Raising a lower bound a few operators at a time: 6 electrons in 6 orbitals of ZnClH₂⁻ with its Zn–H3 and Zn–H4 bonds stretched to 3.95 Å

ZnClH₂⁻, trigonal planar at the metal, with its Zn–H3 and Zn–H4 bonds stretched from 1.58 to 3.95 Å. Bond lengths in Å: Zn–Cl 2.19. We keep 6 electrons in 6 delocalized RHF/def2-SVP orbitals, named by their main parts, and freeze the other 44. Filled in the mean field: 1 = σ(Zn–Cl), 2 = σ(Zn–H3) + σ(Zn–H4), 3 = σ(Zn–H3) − σ(Zn–H4). Empty: 4 = σ*(H3–Zn–H4), 5 = p(Zn), 6 = σ*(Zn–Cl).

Let a_p and b_p remove an up and a down electron from orbital p, and E_pq = a_p†a_q + b_p†b_q. Then H = Σ h_pq E_pq + ½ Σ (pq|rs) (E_pq E_rs − δ_qr E_ps) is defined by these rounded integrals, with h_pq = h_qp and (pq|rs) = (qp|rs) = (rs|pq). Any others are set to zero. That can drop small repulsion integrals. With that and the rounding, this H is only a model of the active space. Energies are in millihartree.
h11 = −1760, h22 = −992, h33 = −934, h44 = −1020, h55 = −913, h66 = −845, h12 = 29, h14 = −35, h16 = 33, h24 = 54, h26 = −44, h35 = 6, h46 = 54
(11|11) = 588, (11|22) = 158, (11|33) = 112, (11|44) = 206, (11|55) = 271, (11|66) = 383, (22|22) = 220, (22|33) = 231, (22|44) = 226, (22|55) = 206, (22|66) = 182, (33|33) = 287, (33|44) = 218, (33|55) = 156, (33|66) = 128, (44|44) = 250, (44|55) = 246, (44|66) = 228, (55|55) = 328, (55|66) = 285, (66|66) = 333
(12|12) = 8, (14|14) = 20, (15|15) = 12, (16|16) = 59, (23|23) = 131, (24|24) = 83, (25|25) = 25, (26|26) = 18, (34|34) = 94, (35|35) = 14, (45|45) = 47, (46|46) = 36, (56|56) = 21
(11|12) = −38, (11|14) = 63, (11|16) = −65, (11|24) = −67, (11|26) = 39, (11|35) = 21, (11|46) = −74, (22|14) = −10, (22|16) = 8, (22|24) = 17, (22|26) = −9, (22|35) = −12, (22|46) = 23, (33|24) = 78, (33|35) = −34, (33|46) = 22, (44|14) = −10, (44|24) = −8, (44|26) = −11, (44|46) = 21, (55|12) = 10, (55|14) = −15, (55|16) = 24, (55|24) = −67, (55|35) = 24, (66|12) = −8, (66|14) = 14, (66|16) = −9, (66|24) = −74, (66|35) = 22, (66|46) = −22
(12|14) = −12, (12|16) = 17, (12|46) = 9, (14|16) = −29, (14|26) = 9, (14|46) = −14, (15|25) = 11, (15|45) = −16, (15|56) = 10, (16|46) = 10, (23|25) = −11, (23|34) = 107, (23|36) = 11, (23|45) = −48, (24|26) = 13, (24|35) = −31, (25|34) = −20, (25|45) = −20, (26|46) = −23, (34|36) = 10, (34|45) = −31

E₀ is the lowest energy of this finite-basis H for 6 electrons with total spin 0. ⟨H⟩ is linear in the moments γ_pq = ⟨E_pq⟩ and Γ(pq|rs) = ⟨E_pq E_rs⟩ − δ_qr γ_ps, the spin-free one- and two-electron reduced density matrices (RDMs). As H is real, we can take the state to be real, with γ_pq = γ_qp and Γ(pq|rs) = Γ(rs|pq) = Γ(qp|sr). Minimizing ⟨H⟩ over all values of the moments that meet a chosen set of necessary conditions is a semidefinite program, and gives a lower bound (the variational 2-RDM method, or bootstrap).

Our operators are the excitations E_pq, the triplet excitations M_pq = √6 b_p†a_q, the singlet pairs S_pq = b_q a_p + b_p a_q, the triplet pairs T_pq = √6 a_q a_p, the hole pairs S† and T†, and c_p = √2 a_p and c†. The square roots only clear fractions. Averaging a state over all directions of its spin leaves γ and Γ unchanged, so we always do so, for trial states too. Then γ and Γ determine the averages of our operators' products. Normal ordering gives
⟨E_pq†E_rs⟩ = δ_pr γ_qs + Γ(qp|rs)
⟨M_pq†M_rs⟩ = 3δ_pr γ_qs − Γ(qp|rs) − 2Γ(qs|rp)
⟨S_pq†S_rs⟩ = Γ(pr|qs) + Γ(ps|qr)
⟨T_pq†T_rs⟩ = Γ(pr|qs) − Γ(ps|qr)
For holes, add 2δ_pq w_rs + 2δ_rs w_pq − δ_ps w_rq − δ_rq w_ps to each Γ(pq|rs), where w = δ − γ.

The N-representability conditions that we impose are:
- Sum rules, two for the number of electrons and one for the total spin: Σ γ_pp = 6, Σ_r Γ(pq|rr) = 5γ_pq and Σ_r Γ(pr|rq) = −γ_pq.
- Box bounds: 0 ≤ γ_pp ≤ 2, 0 ≤ Γ(pp|qq) ≤ 4, and any other γ is within ±1 and Γ within ±2.
- ⟨A†A⟩ ≥ 0 for each single operator A above.
- The square O†O has ⟨O†O⟩ ≥ 0 for every real combination O of the operators in a chosen basis, so that their moment matrix ⟨A†B⟩ is positive semidefinite. It has a block for each type of operator, and the constant 1 counts as type E. Complete blocks give the P (S, T), Q (S†, T†) and G (E, M) conditions.

This H is small enough to diagonalize, so we do that first. To make a trial state, we take the main kets of the exact lowest state, and optimize and round their amplitudes. This trial state, which we don't normalize, gives an upper bound. In its kets, pq creates the singlet pair a_p†b_q† + a_q†b_p†, and pp creates a_p†b_p†.
ψ = 200|11 22 33⟩ − 121|11 22 44⟩ − 61|11 24 33⟩ − 23|11 23 45⟩ − 17|11 33 44⟩ − 16|11 33 55⟩ − 12|11 25 34⟩ + 7|11 44 55⟩ − 7|22 33 66⟩ − 6|11 33 66⟩ + 5|11 22 55⟩ − 5|11 33 46⟩ − 4|11 22 46⟩ + 4|11 22 66⟩ + 4|11 24 55⟩ + 4|22 33 46⟩ + 4|22 44 66⟩ + 3|11 24 66⟩ − 3|11 26 44⟩ − 3|11 35 44⟩ + 3|12 33 46⟩ + 3|12 33 55⟩ − 3|14 22 33⟩ + 3|16 22 33⟩ + 2|11 44 66⟩ − 2|12 33 44⟩ + 2|14 22 55⟩ − 2|22 33 44⟩ + 2|24 33 66⟩ + |26 33 44⟩
Its energy is U ≈ −4631.923, and its correlation energy, counted from its first ket, is 81. The orbitals hold 1.99, 1.84, 1.52, 0.61, 0.04 and 0.01 electrons, each rounded separately. By the gap we mean U minus the lower bound, and by a gain or loss a rise or fall of the lower bound. We also solve with complete blocks beforehand, and use that bound and E₀ to judge our progress and decide when to stop.

We start from 61 operators, and add 10 by a quick search that, after each solve, takes the candidate with the highest estimated gain per operator. That gives this basis:
Complete blocks: c, c†
Block E: 1, E11, E12, E16, E22, E24, E33, E35, E42, E44, E46, E53, E55, E61, E66
Block M: M11, M14, M16, M22, M24, M33, M35, M42, M44, M46, M53, M55, M61, M66
Block S: S11, S14, S16, S22, S24, S26, S33, S35, S44, S55, S66
Block S†: all but S13†, S14†, S15†, S25†, S26†, S36†, S45† and S56†
Block T: T16, T24, T35
Block T†: T16†, T24†, T35†
The bound is then −4849.9.

At each step we look for single operators or small groups that would rule out the current minimizer, and shortlist them, mainly by cheap estimates that use ψ. We try each candidate by solving again, and keep the one that raises the bound most per operator. Those that we show or work through are picked afterwards: the winner, and a sample that favours large gains and violations. Choices are made before rounding, and ties or very near ties are broken arbitrarily. Gains, losses and computed bounds follow from the rounded gaps, so a very small gain or loss shows as zero. Moments, matrix entries, weights and other diagnostics are each rounded from unrounded values, so they can disagree in the last digits, or show as zero when small. Numbers are computed in floating point unless they are called proved. Proved bounds are rounded outwards, and the windows between them come from the printed numbers, as do percentages. By the minimizer we mean the optimal moments, taken near their analytic centre if they aren't unique.

The dual solution is a certificate: it writes ⟨H⟩ as the bound plus nonnegative terms, such as weighted squares. A term's slack is its value in ψ, so the slacks add up to the gap and show where the bound, or ψ, falls short. In a tight certificate, an operator's square can therefore have a large weight only if the operator nearly annihilates ψ. A certificate's split into squares isn't unique, so squares that we quote in different places can come from different splits. In tables, O combines the new operators, and perhaps some already in the basis, so that its square has a negative average at the minimizer.

Step 1. The gap is 218.0. We try 29 candidates, and show 9.
Slack in each block or other part of the certificate, leaving out any that rounds to zero: box bounds 115, single operators 1, E 27, M 19, S 32, S† 20, T 3, c 1.
The off-diagonal moments that lower the minimizer's energy most, relative to ψ, are Γ(23|34) = −0.15 (0.35 in ψ; coefficient 214 in ⟨H⟩, counting every term with this moment), Γ(23|54) = 1.01 (0.01 in ψ; coefficient −96 in ⟨H⟩) and Γ(14|55) = 2 (0.00 in ψ; coefficient −30 in ⟨H⟩).
add | O | ⟨O†O⟩ | in ψ | gain
E14 | E14 − 0.8 E55 | −2.6 | 0.03 | 29.1
M12 | M12 − M55 | −7.9 | 0.09 | 48.7
M21 | M55 − 0.8 M21 | −4.7 | 0.39 | 44.2
M26 | M26 + M55 | −7.8 | 0.08 | 29.7
S15, S25 | S25 + 0.9 S15 | −3.2 | 0.03 | 38.2
S13† | S13† − 0.9 S23† | −2.9 | 0.03 | 43.1
S26† | S11† + 0.4 S26† | −0.14 | 0.045 | 7.8
S36† | S23† + 0.9 S36† | −3.0 | 0.41 | 4.7
S45† | S23† − 0.8 S45† | −0.68 | 0.57 | 24.2
We keep M12. Since M12 puts an electron into the nearly full σ(Zn–Cl), it nearly annihilates ψ, and its square averages to only 0.012 there. The new certificate has M12 in the square of M12 + 0.31 M22 + 0.28 M44 − 0.08 M55 + …, with weight 23, and its cross terms with M12 supply 7.2 of the coefficient 22 of Γ(15|52) in ⟨H⟩.

Step 2. The gap is 169.3. We try 29 candidates, and show 9.
Terms with most slack, taking at most one from each block: 14(2 + Γ(23|36)) has 28; the square of E22 − 0.83 E35 + 0.74 E33 − 2.82 + … with weight 32 has 20.
The minimizer has Γ(23|36) = −2 (−0.01 in ψ; coefficient 22 in ⟨H⟩), γ22 = 1.16, γ26 = 0.22, γ66 = 0.05, Γ(23|32) = −0.84 and Γ(36|63) = 0.02. For O = E36 + 0.9 E32,
⟨O†O⟩ = [γ66 + Γ(36|63)] + 0.81[γ22 + Γ(23|32)] + 1.8[γ26 + Γ(23|36)] = 0.07 + 0.26 − 3.20 = −2.87, against 0.42 in ψ.
Adding E32 and E36 would constrain Γ(23|36), whose box-bound term has slack 28. They gain 33.7, though neither helps alone.
Other candidates:
add | O | ⟨O†O⟩ | in ψ | gain
E41 | E41 − E55 | −2.1 | 1.4 | 24.4
M21 | M16 − 0.2 M21 + 0.2 M44 − 0.1 M61 | −0.10 | 0.068 | 2.0
M26 | M26 + M55 | −7.7 | 0.08 | 29.1
M62 | M55 + 0.7 M62 | −3.7 | 2.8 | 9.9
S13† | S13† + 0.8 S34† | −1.2 | <0.01 | 24.3
S26† | S11† + 0.4 S26† − 0.2 S46† | −0.15 | 0.023 | 7.3
S45† | S23† − 0.8 S45† | −0.70 | 0.57 | 24.2
T13†, T34† | T13† − 0.9 T34† | −4.9 | 0.05 | 25.9
We keep M26. Since M26 takes an electron from the nearly empty σ*(Zn–Cl), it nearly annihilates ψ, and its square averages to only 0.0081 there. The new certificate has M26 in the square of M26 − 0.37 M33 − 0.33 M22 + 0.31 M46 + …, with weight 55, and its cross terms with M26 supply −34 of the coefficient −46 of Γ(26|64) in ⟨H⟩.

Step 3. The gap is 140.2. We try 29 candidates, and show 7.
Slack by part: box bounds 50, E 28, M 13, S 28, S† 18, T 3.
Off the diagonal, the energy is lowered most by Γ(23|34) = −0.24 (0.35 in ψ; coefficient 214 in ⟨H⟩), Γ(23|54) = 1.07 (0.01 in ψ; coefficient −96 in ⟨H⟩) and Γ(14|55) = 2 (0.00 in ψ; coefficient −30 in ⟨H⟩).
The minimizer has Γ(26|55) = −2 (0.00 in ψ; coefficient 0 in ⟨H⟩) and Γ(14|55) = 2 (0.00 in ψ; coefficient −30 in ⟨H⟩). For A = E55, B = E14, C = E26 and D = E62,
⟨A†A⟩ = γ55 + Γ(55|55) = 0.99
⟨A†B⟩ = Γ(14|55) = 2, ⟨B†B⟩ = γ44 + Γ(14|41) = 0.00
⟨A†C⟩ = Γ(26|55) = −2, ⟨B†C⟩ = Γ(14|62) = 0.01, ⟨C†C⟩ = γ66 + Γ(26|62) = 0.02
⟨A†D⟩ = Γ(26|55) = −2, ⟨B†D⟩ = Γ(14|26) = −0.03, ⟨C†D⟩ = Γ(26|26) = −0.03, ⟨D†D⟩ = γ22 + Γ(26|62) = 1.12
So O = A − 0.7B + 0.7C + 0.5D has ⟨O†O⟩ = −6.3, against 0.49 in ψ.
Adding E14, E26 and E62 gains 53.6, and separately they gain 27.8, 24.4 and 19.1.
Other candidates:
add | O | ⟨O†O⟩ | in ψ | gain
E14 | E14 − 0.8 E55 | −2.6 | 0.03 | 27.8
E14, E26, E41 | E55 − 0.7 E14 + 0.7 E26 − 0.5 E41 | −6.3 | 0.40 | 53.8
E26 | E26 + 0.8 E55 | −2.5 | 0.03 | 24.4
E41 | E41 − 0.8 E55 + 0.6 E33 | −3.5 | 2.4 | 23.7
S13† | S13† + 0.8 S34† | −1.2 | <0.01 | 24.9
T25, T56 | T56 − 0.9 T25 | −5.0 | 0.04 | 21.1
We keep E14, which moves an electron from σ*(H3–Zn–H4) to σ(Zn–Cl).

If a square averages to −v at the minimizer, forcing it up to zero should raise the bound by about kv²/2, where k is its stiffness. A new operator often gains more than that, since it allows other squares too. One extra solve gives the stiffness of every square: 1/k = gᵀ(∇²Φ)⁻¹g, where g is the gradient of that average with respect to the independent moments, and Φ = −μ Σ log det is the interior-point solver's barrier, summed over the blocks and scalar inequalities, at the central path's point with μ = gap/200. These estimates can be a poor guide, so we leave them out at steps where box bounds account for much of the gap.

Step 4. The gap is 112.4. We try 29 candidates, and show 6.
Terms with most slack: the square of E22 − 0.79 E35 + 0.71 E42 − 2.61 + … with weight 35 has 22; 11(2 + Γ(26|55)) has 22.
The minimizer has Γ(26|55) = −2 (0.00 in ψ; coefficient 0 in ⟨H⟩), γ55 = 0.58, γ66 = 0.04, Γ(26|62) = −0.03 and Γ(55|55) = 0.40. For O = E26 + 0.8 E55,
⟨O†O⟩ = [γ66 + Γ(26|62)] + 0.64[γ55 + Γ(55|55)] + 1.6Γ(26|55) = 0.01 + 0.63 − 3.20 = −2.56, against 0.03 in ψ.
Adding E26 would give the enlarged matrix the lowest eigenvalue −2.3, whose eigenvector's square has stiffness 28, which suggests a gain of 74. It gains 25.6.
Other candidates:
add | lowest eigenvector of the enlarged matrix | eigenvalue −v | eigenvector's square in ψ | k | kv²/2 | gain
E62 | 0.7 E62 + 0.5 E55 − 0.5 E33 − 0.1 E42 + … | −1.8 | 1.1 | 33 | 53 | 19.3
S25† | 0.6 S34† + 0.6 S23† − 0.5 S25† | −0.35 | 0.012 | 370 | 23 | 21.7
S45† | 0.7 S23† − 0.6 S45† + 0.3 S34† | −0.59 | 0.30 | 110 | 19 | 26.4
T23, T36 | 0.8 T36 + 0.6 T23 | −2.1 | 1.3 | 26 | 57 | 18.3
T25, T56 | 0.7 T56 − 0.7 T25 | −2.8 | 0.02 | 32 | 125 | 21.3
We keep S45†, which puts a singlet pair into σ*(H3–Zn–H4) and p(Zn). To see why S23† and S45† go together, note that S23†|11 23 45⟩ = −2 S45†|11 22 33⟩ and S23†|11 25 34⟩ = S45†|11 22 33⟩. In ψ, |11 23 45⟩, |11 25 34⟩ and |11 22 33⟩ have amplitudes −23, −12 and 200, so they cancel in S23† − 0.17 S45†. Its square averages to 0.0031 in ψ, against 0.039 for S23† alone. The new certificate has S45† in the square of S23† + 0.85 S34† − 0.18 S45†, with weight 128, and its cross terms with S45† supply −47 of the coefficient −62 of Γ(24|35) in ⟨H⟩.

Step 5. The gap is 86.0. We try 28 candidates.
Off the diagonal, the energy is lowered most by Γ(23|54) = 0.67 (0.01 in ψ; coefficient −96 in ⟨H⟩), Γ(23|34) = 0.08 (0.35 in ψ; coefficient 214 in ⟨H⟩), Γ(23|23) = −0.37 (0.06 in ψ; coefficient 131 in ⟨H⟩) and Γ(24|55) = 0.24 (0.00 in ψ; coefficient −134 in ⟨H⟩).
As a check, we then solve for each operator not yet in block E, with these gains: E13 → 0.0; E15 → 0.0; E21 → 0.7; E23 → 0.0; E25 → 0.0; E26 → 24.5; E31 → 0.0; E32 → 0.0; E34 → 0.0; E36 → 0.0; E41 → 0.1; E43 → 0.0; E45 → 0.0; E51 → 0.0; E52 → 0.0; E54 → 0.0; E56 → 0.0; E62 → 19.4; E63 → 0.0; E64 → 1.2; E65 → 0.0.
And for each not yet in block S†: S13† → 0.1; S14† → 3.5; S15† → 0.0; S25† → 13.9; S26† → 4.2; S36† → 14.3; S56† → 0.0.
The best of these is also the best of our candidates. We keep E26. The new certificate has E26 in the square of E26 − 0.88 E22 − 0.85 E44 + 3.24 + …, with weight 45.

Step 6. The gap is 61.5. We try 29 candidates, and show 9.
Terms with most slack: the square of E22 + 0.75 E33 − 0.7 E35 − 2.66 + … with weight 37 has 13; the square of S35 + 0.56 S26 − 0.37 S44 − 0.28 S24 + … with weight 26 has 9.
The minimizer has Γ(23|54) = 0.66 (0.01 in ψ; coefficient −96 in ⟨H⟩) and Γ(35|44) = −0.59 (−0.06 in ψ; coefficient 0 in ⟨H⟩). For A = S25, B = S45 and C = S34,
⟨A†A⟩ = Γ(22|55) + Γ(25|52) = 0.20
⟨A†B⟩ = Γ(24|55) + Γ(25|54) = 0.43, ⟨B†B⟩ = Γ(44|55) + Γ(45|54) = 0.18
⟨A†C⟩ = Γ(23|54) + Γ(24|53) = 0.49, ⟨B†C⟩ = Γ(34|45) + Γ(35|44) = −0.19, ⟨C†C⟩ = Γ(33|44) + Γ(34|43) = 0.70
So O = A − 0.9B − 0.6C has ⟨O†O⟩ = −1.0, against 0.01 in ψ.
Adding S25, S34 and S45 would give eigenvalue −0.45 and stiffness 160, so we expect 16. They gain 13.5, though none of them helps alone.
Other candidates:
add | eigenvector | −v | in ψ | k | kv²/2 | gain
E23, E32, E45 | 0.7 E45 − 0.6 E23 − 0.4 E32 | −0.57 | 0.089 | 85 | 14 | 14.5
M41 | 0.7 M35 − 0.5 M16 + 0.4 M24 − 0.1 M41 + … | −0.035 | 0.12 | 350 | 0.2 | 0.6
M64 | 0.6 M66 − 0.4 M44 + 0.3 M46 − 0.1 M64 + … | −0.055 | 0.075 | 280 | 0.4 | 1.3
S46 | 0.7 S46 + 0.6 S35 − 0.3 S44 − 0.3 S55 + … | −0.52 | 0.20 | 24 | 3.2 | 3.7
S14† | 0.8 S14† + 0.4 S33† + 0.3 S22† + 0.3 S35† + … | −0.24 | 0.29 | 16 | 0.5 | 3.2
S25† | 0.6 S25† − 0.6 S34† − 0.4 S23† − 0.3 S45† | −0.44 | 0.093 | 130 | 13 | 13.1
S26† | 0.7 S11† + 0.4 S24† + 0.3 S26† − 0.3 S35† + … | −0.091 | 0.092 | 330 | 1.4 | 3.2
S36† | 0.7 S23† + 0.6 S34† + 0.2 S36† − 0.1 S45† | −0.026 | 0.011 | 1500 | 0.5 | 1.6
We keep S25†. Note that S23†|11 23 45⟩ = 2 S25†|11 24 33⟩ and S23†|11 25 34⟩ = −S25†|11 24 33⟩. In ψ, |11 23 45⟩, |11 25 34⟩ and |11 24 33⟩ have amplitudes −23, −12 and −61, so they cancel in S23† − 0.56 S25†. Its square averages to 0.0083 in ψ, against 0.039 for S23† alone. The new certificate has S25† in the square of S23† + 0.9 S34† − 0.37 S25† + …, with weight 62, and its cross terms with S25† supply −41 of the coefficient −96 of Γ(23|54) in ⟨H⟩.

Step 7. The gap is 48.4. We try 29 candidates, and show 9.
(a) The minimizer has Γ(45|65) = 0.42 (0.00 in ψ; coefficient 0 in ⟨H⟩), γ55 = 0.25, γ66 = 0.03, Γ(44|55) = 0.20, Γ(45|54) = −0.15, Γ(55|66) = 0.04 and Γ(56|65) = −0.03. For O = M56 + 0.8 M45,
⟨O†O⟩ = [3γ66 − 2Γ(55|66) − Γ(56|65)] + 0.64[3γ55 − 2Γ(44|55) − Γ(45|54)] − 4.8Γ(45|65) = 0.04 + 0.32 − 2.02 = −1.66, against 0.04 in ψ.
Adding M45 and M56 would give eigenvalue −1.0 and stiffness 1.4, so we expect 0.7. They gain 0.6, though neither helps alone.
(b) The minimizer has Γ(12|16) = −0.10 (0.01 in ψ; coefficient 34 in ⟨H⟩). For A = S11†, B = S26† and C = S46†,
⟨A†A⟩ = 4 − 4γ11 + 2Γ(11|11) = 0.02
⟨A†B⟩ = 2Γ(12|16) = −0.20, ⟨B†B⟩ = 2 − γ22 − γ66 + Γ(22|66) + Γ(26|62) = 0.58
⟨A†C⟩ = 2Γ(14|16) = 0.09, ⟨B†C⟩ = −γ24 + Γ(24|66) + Γ(26|64) = 0.34, ⟨C†C⟩ = 2 − γ44 − γ66 + Γ(44|66) + Γ(46|64) = 0.88
So O = A + 0.4B − 0.2C has ⟨O†O⟩ = −0.10, against 0.023 in ψ.
Adding S26† would give eigenvalue −0.14 and stiffness 200, so we expect 2.0. It gains 3.9.
(c) The minimizer has Γ(44|66) = 0.00, Γ(46|64) = 0.00 and Γ(55|55) = 0.16. For O = S46 − 0.8 S55,
⟨O†O⟩ = [Γ(44|66) + Γ(46|64)] + 1.28Γ(55|55) − 3.2Γ(45|65) = 0.00 + 0.20 − 1.34 = −1.14, against 0.01 in ψ.
Adding S46 would give eigenvalue −0.86 and stiffness 4.0, so we expect 1.5. It gains 3.6.
Gains from other candidates: E23, E25 and E45 → 4.0; E23, E32 and E45 → 7.8; E32 and E45 → 0.6; S12 → 0.5; T26 → 0.0; T23†, T25† and T34† → 3.8.
We keep S26†.

Step 8. The gap is 44.5. We try 29 candidates, and show 9.
Terms with most slack: the square of E33 + 0.99 E22 + 0.59 E44 − 3.28 + … with weight 40 has 9; the square of M35 + 0.87 M16 − 0.81 M55 + 0.37 M44 + … with weight 14 has 8; the square of S55 + 0.62 S66 + 0.35 S44 − 0.34 S26 + … with weight 31 has 4.4.
(a) The minimizer has Γ(23|54) = 0.34 (0.01 in ψ; coefficient −96 in ⟨H⟩) and Γ(34|45) = 0.31 (0.00 in ψ; coefficient −62 in ⟨H⟩). For A = T25, B = T45 and C = T34,
⟨A†A⟩ = Γ(22|55) − Γ(25|52) = 0.17
⟨A†B⟩ = Γ(24|55) − Γ(25|54) = −0.08, ⟨B†B⟩ = Γ(44|55) − Γ(45|54) = 0.35
⟨A†C⟩ = Γ(23|54) − Γ(24|53) = 0.54, ⟨B†C⟩ = Γ(34|45) − Γ(35|44) = 0.66, ⟨C†C⟩ = Γ(33|44) − Γ(34|43) = 1.15
So O = A + 0.9B − 0.8C has ⟨O†O⟩ = −0.77, against 0.22 in ψ.
Adding T25, T34 and T45 would give eigenvalue −0.31 and stiffness 72, so we expect 3.5. They gain 4.1, though none of them helps alone.
(b) The minimizer has Γ(45|65) = 0.44 (0.00 in ψ; coefficient 0 in ⟨H⟩), Γ(44|66) = 0.00, Γ(46|64) = 0.00 and Γ(55|55) = 0.16. For O = S46 − 0.8 S55,
⟨O†O⟩ = [Γ(44|66) + Γ(46|64)] + 1.28Γ(55|55) − 3.2Γ(45|65) = 0.00 + 0.20 − 1.41 = −1.21, against 0.01 in ψ.
Adding S46 would give eigenvalue −0.86 and stiffness 4.4, so we expect 1.6. It gains 2.0.
(c) The minimizer has Γ(13|43) = −0.42 (−0.01 in ψ; coefficient 0 in ⟨H⟩), γ44 = 1.07 (0.61 in ψ), Γ(14|41) = −1.06 (−0.61 in ψ; coefficient 20 in ⟨H⟩), γ11 = 1.98, γ33 = 1.25, Γ(11|44) = 2.11 and Γ(33|33) = 1.01. For O = S14† + 0.6 S33†,
⟨O†O⟩ = [2 − γ11 − γ44 + Γ(11|44) + Γ(14|41)] + 0.36[4 − 4γ33 + 2Γ(33|33)] + 2.4Γ(13|43) = 0.00 + 0.37 − 1.01 = −0.64, against 0.31 in ψ.
Adding S14† would give eigenvalue −0.62 and stiffness 5.7, so we expect 1.1. It gains 3.6.
Gains from other candidates: E23, E32 and E45 → 7.5; S13† → 0.3; S15† → 0.3; T26 → 0.0; T46 → 0.1; T23†, T25† and T34† → 4.4.
We keep S14†, which puts a singlet pair into σ(Zn–Cl) and σ*(H3–Zn–H4).

Step 9. The gap is 40.9. We try 29 candidates, and show 9.
add | eigenvector | −v | in ψ | k | kv²/2 | gain
E23, E25, E32, E45 | 0.6 E45 − 0.5 E25 − 0.4 E23 − 0.4 E32 | −0.48 | 0.074 | 190 | 22 | 17.5
M45, M56 | 0.8 M56 + 0.6 M45 | −0.92 | 0.023 | 1.8 | 0.8 | 0.6
S46 | 0.7 S46 − 0.6 S55 + 0.3 S35 − 0.2 S44 + … | −0.80 | 0.047 | 5.1 | 1.6 | 2.1
S13† | 0.7 S13† + 0.5 S45† − 0.5 S25† − 0.1 S23† + … | −0.052 | 0.16 | 50 | 0.1 | 0.1
S36† | 0.7 S23† + 0.6 S34† + 0.2 S36† − 0.2 S25† + … | −0.031 | 0.013 | 1500 | 0.7 | 2.0
T25, T34, T45 | 0.6 T25 + 0.6 T45 − 0.5 T34 | −0.31 | 0.081 | 73 | 3.5 | 3.9
T26 | 0.7 T26 + 0.6 T35 − 0.2 T24 + 0.04 T16 | −0.024 | 0.045 | 0.058 | <0.1 | 0.0
T46 | 0.8 T46 − 0.6 T35 + 0.3 T24 + … | −0.064 | 0.056 | 0.062 | <0.1 | 0.2
T23†, T25†, T34† | 0.6 T34† + 0.6 T23† − 0.5 T25† | −0.31 | 0.081 | 75 | 3.6 | 4.2
We keep E23, E25, E32 and E45. Note that E45|11 23 45⟩ = 2 E32|11 22 44⟩ and E45|11 25 34⟩ = −E32|11 22 44⟩. In ψ, |11 23 45⟩, |11 25 34⟩ and |11 22 44⟩ have amplitudes −23, −12 and −121, so they cancel in E45 − 0.28 E32. Its square averages to 0.0036 in ψ, against 0.046 for E45 alone. The new certificate has E32 in the square of E45 − 0.38 E32 − 0.36 E25 − 0.35 E23, with weight 69, and its cross terms with E32 supply −53 of the coefficient −96 of Γ(23|45) in ⟨H⟩.

Step 10. The gap is 23.38. We try 30 candidates, and show 10.
Slack by part: single operators 0.3, E 8.8, M 3.5, S 4.8, S† 5.8, T 0.2.
Off the diagonal, the energy is lowered most by Γ(23|43) = −0.29 (−0.23 in ψ; coefficient 214 in ⟨H⟩), Γ(23|45) = 0.27 (0.14 in ψ; coefficient −96 in ⟨H⟩) and Γ(11|24) = −0.60 (−0.69 in ψ; coefficient −134 in ⟨H⟩).
add | eigenvector | −v | in ψ | k | kv²/2 | gain
E34 | 0.7 E25 + 0.5 E23 + 0.4 E34 − 0.4 E45 + … | −0.14 | 0.038 | 310 | 3.0 | 5.59
E36 | 0.7 E36 + 0.7 E45 − 0.2 E32 − 0.05 E23 + … | −0.29 | 0.004 | 0.14 | 0.01 | 0.02
E54 | 0.6 E25 − 0.5 E45 + 0.5 E23 − 0.3 E54 + … | −0.094 | 0.045 | 870 | 3.8 | 5.06
E62 | 0.5 E26 + 0.5 E14 + 0.4 E12 + 0.1 E62 + … | −0.021 | 0.035 | 2400 | 0.53 | 0.86
E63 | 0.7 E45 − 0.6 E25 − 0.3 E23 − 0.1 E63 + … | −0.021 | 0.056 | 150 | 0.03 | 0.07
M36, M45 | 0.8 M36 − 0.7 M45 | −0.80 | 0.026 | 0.13 | 0.04 | 0.00
S46 | 0.7 S46 + 0.6 S35 − 0.3 S55 − 0.1 S44 + … | −0.72 | 0.036 | 18 | 4.7 | 2.88
T34, T45 | 0.9 T45 − 0.3 T34 | −0.10 | 0.031 | 360 | 1.8 | 1.80
T46 | 0.8 T46 − 0.6 T35 + 0.2 T24 + 0.03 T16 | −0.051 | 0.040 | 0.036 | <0.01 | 0.19
T23†, T25† | 0.9 T23† − 0.3 T25† | −0.091 | 0.031 | 250 | 1.0 | 1.39
We keep E34. Note that E23|11 24 33⟩ = −E34|11 22 44⟩. These kets have amplitudes −61 and −121 in ψ, so they cancel in E23 + 0.5 E34. Its square averages to 0.054 in ψ, against 0.17 for E23 alone. The new certificate has E34 in the square of E45 − 0.52 E25 − 0.5 E23 − 0.27 E34 + …, with weight 58, and its cross terms with E34 supply −31 of the coefficient −62 of Γ(34|54) in ⟨H⟩.

Step 11. The gap is 17.79. We try 29 candidates, and show 9.
Terms with most slack: the square of E33 + 0.89 E22 + 0.75 E24 − 3.13 + … with weight 42 has 2.6; the square of S66 + 0.94 S55 + 0.33 S44 − 0.27 S24 + … with weight 34 has 2.6; the square of S11† + 0.41 S12† − 0.35 S33† + 0.31 S16† + … with weight 52 has 2.0.
add | eigenvector | −v | in ψ | k | kv²/2 | gain
E36 | 0.7 E36 + 0.7 E45 − 0.2 E32 − 0.1 E34 + … | −0.19 | 0.004 | 0.10 | <0.01 | 0.02
E41 | 0.8 E26 + 0.3 E35 − 0.3 E46 + 0.1 E41 + … | −0.022 | 0.029 | 1200 | 0.29 | 0.69
E54 | 0.6 E45 − 0.5 E25 − 0.5 E23 + 0.3 E54 + … | −0.075 | 0.018 | 950 | 2.7 | 3.79
M45, M56 | 0.7 M56 + 0.7 M45 | −1.1 | 0.02 | 1.0 | 0.61 | 0.53
M64 | 0.5 M35 + 0.4 M26 − 0.4 M66 + 0.1 M64 + … | −0.026 | 0.021 | 85 | 0.03 | 0.42
S46 | 0.7 S46 − 0.6 S55 + 0.3 S35 − 0.08 S44 + … | −0.88 | 0.011 | 3.1 | 1.2 | 2.21
S13† | 0.8 S13† + 0.4 S34† − 0.4 S25† + 0.3 S23† + … | −0.038 | 0.0054 | 78 | 0.06 | 0.16
S36† | 0.8 S23† + 0.6 S34† + 0.2 S36† − 0.1 S45† + … | −0.016 | 0.0087 | 2900 | 0.37 | 1.19
T34, T45 | T45 − 0.3 T34 | −0.057 | 0.022 | 400 | 0.65 | 0.62
We keep E54, which moves an electron from σ*(H3–Zn–H4) to p(Zn).

Step 12. The gap is 14.00. We try 31 candidates, and show 6.
add | eigenvector | −v | in ψ | k | kv²/2 | gain
E62 | 0.6 E14 + 0.5 E26 + 0.3 E12 + 0.1 E62 + … | −0.024 | 0.030 | 2200 | 0.63 | 0.79
M45, M56 | 0.7 M56 + 0.7 M45 | −1.2 | 0.02 | 0.88 | 0.63 | 0.52
S46 | 0.7 S46 − 0.6 S55 + 0.2 S35 − 0.05 S22 + … | −0.90 | 0.003 | 2.4 | 1.0 | 1.79
S13† | 0.8 S13† + 0.4 S34† + 0.4 S23† − 0.3 S25† + … | −0.031 | 0.0031 | 110 | 0.05 | 0.17
T23, T25, T45 | 0.9 T45 − 0.3 T25 − 0.06 T23 | −0.037 | 0.0070 | 390 | 0.27 | 0.34
T25, T45, T56 | 0.8 T45 + 0.5 T56 − 0.4 T25 | −0.047 | 0.023 | 220 | 0.24 | 0.33
We keep S46, which takes a singlet pair from σ*(H3–Zn–H4) and σ*(Zn–Cl). The new certificate has S46 in the square of S46 + 0.56 S16 − 0.46 S26 − 0.07 S24 + …, with weight 39, and its cross terms with S46 supply −5.3 of the coefficient −22 of Γ(26|44) in ⟨H⟩.

Step 13. The gap is 12.21. We try 30 candidates.
Slack by part: E 4.2, M 2.4, S 2.6, S† 3.0.
As a check, we then solve for each operator not yet in block E, with these gains: E13 → 0.03; E15 → 0.01; E21 → 0.42; E31 → 0.00; E36 → 0.01; E41 → 0.50; E43 → 0.60; E51 → 0.03; E52 → 0.42; E56 → 0.03; E62 → 0.58; E63 → 0.00; E64 → 0.54; E65 → 0.09.
And for each not yet in block M: M13 → 0.00; M15 → 0.00; M21 → 0.13; M23 → 0.00; M25 → 0.00; M31 → 0.00; M32 → 0.00; M34 → 0.00; M36 → 0.00; M41 → 0.12; M43 → 0.00; M45 → 0.00; M51 → 0.00; M52 → 0.00; M54 → 0.00; M56 → 0.00; M62 → 0.31; M63 → 0.00; M64 → 0.35; M65 → 0.00.
And for each not yet in block S†: S13† → 0.26; S15† → 0.02; S36† → 1.03; S56† → 0.01.
The best of these is also the best of our candidates. We keep S36†. The new certificate has S36† in the square of S23† + 0.84 S34† − 0.14 S25† + 0.08 S36† + …, with weight 122, and its cross terms with S36† supply −19 of the coefficient −88 of γ26 in ⟨H⟩.

With 16 operators added, the bound is −4643.10 and the gap is 11.18. We stop here to keep the program small.

To judge what completing one block would gain, we can add up kv²/2 over the negative eigenvectors that it would have at the last minimizer:
block | lowest eigenvalue | Σ kv²/2 | gain
E | −0.032 | 0.65 | 4.07
M | −0.065 | 0.19 | 1.30
S | −0.037 | 0.51 | 0.93
S† | −0.028 | 0.03 | 0.21
T | −0.069 | 0.40 | 0.69
T† | −0.055 | 0.27 | 0.57
Completing every block, which gives all of P, Q and G, would leave a gap of 5.25. Adding the T1 and T2 conditions as well, ⟨O†O + OO†⟩ ≥ 0 for every cubic O, would leave 0.880.

To see which of the first 12 choices still matter, we take each out of the final basis in turn:
operators | gain when added | loss if removed now
M12 | 48.7 | 45.1
M26 | 29.1 | 0.62
E14 | 27.8 | 27.3
S45† | 26.4 | 11.55
E26 | 24.5 | 6.30
S25† | 13.1 | 3.05
S26† | 3.9 | 3.69
S14† | 3.6 | 2.49
E23, E25, E32, E45 | 17.5 | 25.8
E34 | 5.59 | 3.52
E54 | 3.79 | 3.32
S46 | 1.79 | 1.68

A cheaper search takes the candidate with the highest score per operator at each step, without trying the others. Let −v be the lowest eigenvalue that the candidate's block would have at the minimizer, and s the average in ψ of that eigenvector's square. To offset the factors √6, we divide the violations in blocks M, T and T† by 3 before comparing them. From the same start, each score picks up to 13 operators, and stops sooner if it finds no candidate that fits. These are its picks, and the gap after each:
By the violation v: E14 → 188.9; M26 → 159.3; E26 → 133.3; S13† → 96.8; S45† → 74.6; M12 → 61.3; S46 → 57.6; S25† → 44.3; S14† → 41.4; E23, E25, E32 and E45 → 23.73.
By the relative violation v/(v + s): S13† → 174.9; M26 → 144.1; S15† → 142.6; T14† → 138.7; S25† → 100.5; E26 → 75.7; S26† → 71.4; S46 → 68.7; S45† → 42.8; S14† → 39.5; S36† → 37.9; T12† → 37.8; E14 → 37.5.
By their product v²/(v + s): E14 → 188.9; M26 → 159.3; E26 → 133.3; S13† → 96.8; M12 → 86.7; S45† → 61.3; S46 → 57.6; S25† → 44.3; S14† → 41.4; E23, E25, E32 and E45 → 23.73.
The search above left 17.79 after 13 operators.

The sum-of-squares certificate for the conditions that we chose, rounded to rational numbers and verified in exact arithmetic, proves E₀ ≥ −4643.10. These are some of its main squares:
weight | operator | slack
122 | S23† + 0.84 S34† − 0.14 S25† − 0.14 S45† + … | 0.2
102 | E33 + 0.98 E22 + 0.87 E44 − 3.78 + … | 1.1
77 | M55 + 0.7 M33 + 0.57 M44 + 0.48 M22 + … | 1.0
58 | E45 − 0.47 E23 − 0.28 E25 − 0.26 E32 + … | 0.6
58 | S33† + 0.85 S24† + 0.5 S22† + 0.4 S44† + … | 0.2
30 | E24 − 0.83 E55 − 0.41 E35 + 0.59 + … | 1.0
The sum E33 + E44 counts the electrons in orbital 3 and σ*(H3–Zn–H4) together, and that number fluctuates much less than its parts: its variance is 0.12 in ψ, against 0.71 for E33 alone.

With the trial state, we have proved −4643.10 ≤ E₀ ≤ −4631.92, a window of 11.18, or 14% of ψ's correlation energy. Our earlier diagonalization gave E₀ ≈ −4632.72, so the lower bound is off by 10.38 and the upper by 0.80.